Order of two Bloch levels at Γ in a square lattice with plane group p4gm

A particle in the infinite continuum has H = −∇² + V, with

V = C₁ + 0.4 C₂
C₁ = cos x cos y
C₂ = sin 4x sin y − sin x sin 4y

Lengths are in units of a/2π and energies of (2πħ/a)²/2m, for a square of side a. Reciprocal vectors G = (h, j) have integer entries, and |G|² = h² + j².

At Bloch vector k = (0, 0), sector A is even under (x, y) → (x + π, −y + π), and odd under (−x + π, y + π). Sector B is odd under (−x + π, y + π) and (−y + π, −x + π). Bound their lowest levels, E_A and E_B, and Δ = E_B − E_A.

Bounds and percentage ranges are rounded outwards (lower limits down, upper ones up), and each term in a sum's upper bound is rounded up. Percentages and bounds on Δ come from the printed numbers.

Term by term V ≥ −(1×1 + 0.4×2) = −1.8, and subdividing the cell proves V ≥ v = −1.16.

Sector A has symmetrized waves of kinetic energy 1, 2, 4, …, of which six are needed.

function | kinetic energy t | mean square
f₁ = sin y | 1 | 1/2
f₂ = cos x sin 2y | 5 | 1/4
f₃ = sin x cos 3y | 10 | 1/4
f₄ = sin 4x | 16 | 1/2
f₅ = sin 4x cos 2y | 20 | 1/4
f₆ = sin x cos 5y | 26 | 1/4

C₁f₁ = (1/2) f₂
C₂f₁ = −(1/2) f₃ + (1/2) f₄ − (1/2) f₅ + (1/2) f₆
Vf₁ = 0.5 f₂ − 0.2 f₃ + 0.2 f₄ − 0.2 f₅ + 0.2 f₆

So f₁ has energy θ = 1, and squared couplings (after normalization) w₂ = 0.5²/2 = 0.125, w₃ = 0.2²/2 = 0.02, w₄ = 0.2² = 0.04, w₅ = 0.2²/2 = 0.02 and w₆ = 0.2²/2 = 0.02. Orthogonal to f₁, H ≥ t + v ≥ 2 − 1.16 = 0.84. By the Schur complement, any E below 0.84 with Σ w/(t + v − E) ≤ θ − E is a lower bound. At E = 0.83 the sum is 0.125/3.01 + 0.02/8.01 + 0.04/14.01 + 0.02/18.01 + 0.02/24.01 ≤ 0.042 + 0.003 + 0.003 + 0.002 + 0.001 = 0.051, and θ − E = 0.17, so E_A ≥ 0.83. Temple's inequality gives nothing from f₁, since 0.84, the bound on the sector's second level, doesn't exceed θ. V averages 0 in f₂, so f₁ + u f₂ has energy (1 + 0.5 u + 2.5 u²)/(1 + 0.5 u²), and u = −0.12 gives E_A ≤ 0.97.

Sector B starts at t = 1, 5, 9, …, of which five are needed.

function | t | mean square
g₁ = cos x + cos y | 1 | 1
g₂ = cos 2x cos y + cos x cos 2y | 5 | 1/2
g₃ = sin 3x sin y − sin x sin 3y | 10 | 1/2
g₄ = sin 4x sin 2y − sin 2x sin 4y | 20 | 1/2
g₅ = sin 5x sin y − sin x sin 5y | 26 | 1/2

C₁g₁ = (1/2) g₁ + (1/2) g₂
C₂g₁ = (1/2) g₃ + (1/2) g₄ + (1/2) g₅
Vg₁ = 0.5 g₁ + 0.5 g₂ + 0.2 g₃ + 0.2 g₄ + 0.2 g₅

Here θ = 1 + 0.5 = 1.5, and w₂ = 0.5²/2 = 0.125, w₃ = 0.2²/2 = 0.02, w₄ = 0.2²/2 = 0.02 and w₅ = 0.2²/2 = 0.02. E must stay below 5 − 1.16 = 3.84. At E = 1.442 the sum is 0.125/2.398 + 0.02/7.398 + 0.02/17.398 + 0.02/23.398 ≤ 0.0522 + 0.0028 + 0.0012 + 0.0009 = 0.0571, and θ − E = 0.058, so E_B ≥ 1.442. Temple's inequality, with variance Σw = 0.185, gives 1.5 − 0.185/2.34 ≥ 1.420. V averages 0.25 in g₂, so g₁ + u g₂ has energy (1.5 + 0.5 u + 2.625 u²)/(1 + 0.5 u²), and u = −0.13 gives E_B ≤ 1.467.

So far 0.472 ≤ Δ ≤ 0.637, which already puts A lower. Now let P project on a sector's n functions of least kinetic energy, listed above or not. Ritz's upper bound ignores the rest. Schur's lower bound keeps the couplings to them, but lowers V to −1.16 among them. Aronszajn's lowers W = V + 1.16 ≥ 0 to WP(PWP)⁻¹PW, and also bounds the second level, which Temple's inequality needs.

sector | n | Ritz (upper) | Schur | Aronszajn | Temple | (upper − best lower)/splitting | time
A | 1 | 1.00 | 0.83 | 0.83 | no bound | 34% | 3 ms
A | 3 | 1.000 | 0.949 | 0.951 | 0.755 | 9.8% | 3 ms
A | 7 | 0.9688 | 0.9613 | 0.9614 | 0.8641 | 1.5% | 4 ms
A | 17 | 0.96282 | 0.96197 | 0.96197 | 0.94191 | 0.17% | 4 ms
A | 40 | 0.96201242 | 0.96201219 | 0.96201219 | 0.96199896 | 4.6×10⁻⁵% | 8 ms
B | 1 | 1.500 | 1.443 | 1.444 | 1.424 | 11% | 3 ms
B | 3 | 1.4669 | 1.4616 | 1.4616 | 1.4494 | 1.1% | 3 ms
B | 7 | 1.46314 | 1.46219 | 1.46219 | 1.45725 | 0.19% | 4 ms
B | 16 | 1.46223526 | 1.46223500 | 1.46223500 | 1.46223173 | 5.2×10⁻⁵% | 4 ms

Hence 0.50022258 ≤ Δ ≤ 0.50022307, and A is lower. Among all the levels at this k (uncertified), E_A is shared by bands 3 and 4 and E_B is band 5.

First-order perturbation theory gives Δ = 0.5. Second order gives 1 − 0.125/4 − 0.02/9 − 0.04/15 − 0.02/19 − 0.02/25 ≈ 0.96200848 for A, which is provably too low, by 0.00074% to 0.00079% of |Δ|. For B it gives 1.5 − 0.125/4 − 0.02/9 − 0.02/19 − 0.02/25 ≈ 1.46467515, which is provably too high, by about 0.49% of |Δ|.

Against E_A ≈ 0.962012, at n = 7 the Ritz value, 0.968741, is 0.006729 too high and the Schur bound, 0.961372, is 0.000640 too low. The omitted part of the state has mean kinetic energy 14 and mean potential −0.04 (uncertified), where the bound assumes −1.16. Giving every omitted function the least of their kinetic energies, 10, makes the Schur bound 0.956085, which multiplies its error by 9.3. Using the floor −1.8 instead makes the Schur bound 0.960944, which multiplies its error by 1.7.